The monomer–dimer gas on a three-dimensional net with coordination 2, 3, 5 and 6

The infinite net has sites A to E in each cell (r₁,r₂,r₃). The bonds are A–B(−1,0,0), A–C, A–E(0,−1,0), B–B(0,0,1), B–C, B–D, B–E(0,−1,0), C–C(0,0,1), C–E, D–E, E–E(0,0,1) and their translates, where a bare letter means cell 0. Dimers cover bonds, no two sharing a site, with activity z = 1/4. Bound the pressure p = lim (ln Z)/N per site.

Bounds are rounded outwards (lower ones down, upper ones up). Gaps and percentages come from the printed numbers.

By Heilmann–Lieb the matching polynomial's roots are real, with squares x ≤ 4(6 − 1) = 20. So p is the mean of g(x) = ½ ln(1 + (1/4)x), whose derivatives alternate in sign. By Godsil, ⟨xᵏ⟩ counts closed walks of length 2k on the tree of self-avoiding paths.

From A, the paths of 1, 2, … steps number 3, 14, 58, 208, 758, and the closed walks of 2, 4, … steps 3, 3² + 2×5 + 4 = 23, 3³ + 2×3×14 + 2×5² + 4² + 58 = 235, then 2731 and 34041.
From B, the paths of 1, 2, … steps number 6, 22, 80, 296, 1090, and the closed walks of 2, 4, … steps 6, 6² + 2 + 3×5 + 4 + 1 = 58, 6³ + 2×6×22 + 2² + 3×5² + 4² + 1² + 80 = 656, then 8028 and 103010.
From C, the paths of 1, 2, … steps number 5, 20, 78, 282, 1028, and the closed walks of 2, 4, … steps 5, 5² + 2 + 2×5 + 2×4 = 45, 5³ + 2×5×20 + 2² + 2×5² + 2×4² + 78 = 489, then 5839 and 73747.
From D, the paths of 1, 2, … steps number 2, 10, 42, 148, 552, and the closed walks of 2, 4, … steps 2, 2² + 2×5 = 14, 2³ + 2×2×10 + 2×5² + 42 = 140, then 1612 and 19964.
From E, the paths of 1, 2, … steps number 6, 22, 80, 296, 1090, and the closed walks of 2, 4, … steps 6, 6² + 2 + 3×5 + 4 + 1 = 58, 6³ + 2×6×22 + 2² + 3×5² + 4² + 1² + 80 = 656, then 8028 and 103010.
With five rings of 4 bonds per cell, the mean first departs from that on the tree of all non-reversing paths at k = 4: 26278/5 − 8×5/5 = 26238/5.

For k = 0, 1, …, the moments mₖ = ⟨xᵏ⟩ begin 1, 22/5, 198/5, 2176/5, 26238/5, 333772/5, 879276, 59342592/5. The means of (20 − x)xᵏ begin 78/5, 242/5, 1784/5, 17282/5, 190988/5, 455812.

A Gauss, Radau or Lobatto rule replaces the spectrum by a few weighted nodes with the same moments up to order K, fixing none, one or both ends of x's range as nodes. The others are the roots of a polynomial that is orthogonal under the weight which vanishes at those ends. The rule integrates a Hermite interpolant of g, whose remainder has one sign, so rules with a node at 0 give lower bounds and the others upper bounds.
K = 1: Lobatto gives (39/50) g(0) + (11/50) g(20), so p ≥ 0.197.
   Gauss gives g(22/5), so p ≤ 0.371.
K = 2: Radau gives (23/45) g(0) + (22/45) g(9), so p ≥ 0.288.
   Radau gives 0.9232 g(121/39) + (253/3295) g(20) ≈ 0.265 + 0.069, so p ≤ 0.334.
K = 3: Lobatto gives 0.4517 g(0) + 0.5199 g(892/121) + 0.02836 g(20) ≈ 0 + 0.272 + 0.025, so p ≥ 0.297.
   Gauss, from the roots of 253x² − 3262x + 4334, gives 0.7070 g(1.504) + 0.2930 g(11.39) ≈ 0.1128 + 0.1974, so p ≤ 0.311.
K = 4: Radau, from the roots of 2167x² − 36597x + 115037, gives 0.3462 g(0) + 0.4582 g(4.176) + 0.1956 g(12.71) ≈ 0 + 0.1638 + 0.1398, so p ≥ 0.3036.
   Radau, from the roots of 20147x² − 229067x + 249897, gives 0.65576 g(1.222) + 0.33356 g(10.15) + 0.010684 g(20) ≈ 0.0874 + 0.2107 + 0.0096, so p ≤ 0.3077.
K = 5: Lobatto, from the roots of 83299x² − 1282334x + 3504589, gives 0.31855 g(0) + 0.44663 g(3.553) + 0.23083 g(11.841) + 0.0039879 g(20) ≈ 0 + 0.14195 + 0.15885 + 0.00357, so p ≥ 0.3043.
   Gauss, from the roots of 199117x³ − 4143372x² + 20635037x − 13372350, gives 0.5395 g(0.7597) + 0.3203 g(6.548) + 0.1402 g(13.50) ≈ 0.0469 + 0.1553 + 0.1035, so p ≤ 0.3057.

Gaps are relative to the last row's midpoint, p ≈ 0.305, and some odd K are skipped.
K | p ≥ | p ≤ | gap/p
6 | 0.30501 | 0.30543 | 0.14%
7 | 0.30508 | 0.30523 | 0.049%
8 | 0.305154 | 0.305202 | 0.016%
10 | 0.3051704 | 0.3051760 | 0.0018%
12 | 0.30517233 | 0.30517301 | 0.00022%
These rules and 12 exact moments took 2 s. The Mayer series begins 11/20 − 99/160 + 17/15 − 13119/5120 ≈ −1.498, with growing terms. Over a range of z, K = 8 gives:
z | p ≥ | p ≤
1/16 | 0.110339 | 0.110340
1/8 | 0.189495 | 0.189498
1/4 | 0.305154 | 0.305202
1/2 | 0.46000 | 0.46058
1 | 0.6518 | 0.6556
5/2 | 0.950 | 0.972

The covered share of the sites is ρ = ⟨zx/(1 + zx)⟩. Its derivatives in x alternate too, and the rules without the top node are Padé approximants. These are the first few.
ρ ≤ 22z/(5 + 22z) ≤ 0.5239
ρ ≥ 22z/(5 + 45z) ≥ 0.3384
ρ ≤ (5566z + 21670z²)/(1265 + 16310z + 21670z²) ≤ 0.4101
ρ ≥ (47674z + 376068z²)/(10835 + 182985z + 575185z²) ≥ 0.3828
ρ ≤ (4380574z + 51729018z² + 66861750z³)/(995585 + 20716860z + 103175185z² + 66861750z³) ≤ 0.3932
K = 12 gives 0.3903015 ≤ ρ ≤ 0.3903095. The Bethe approximation, which ignores rings, gives p ≈ 0.305105, and that lies 0.022% of p below the lower bound.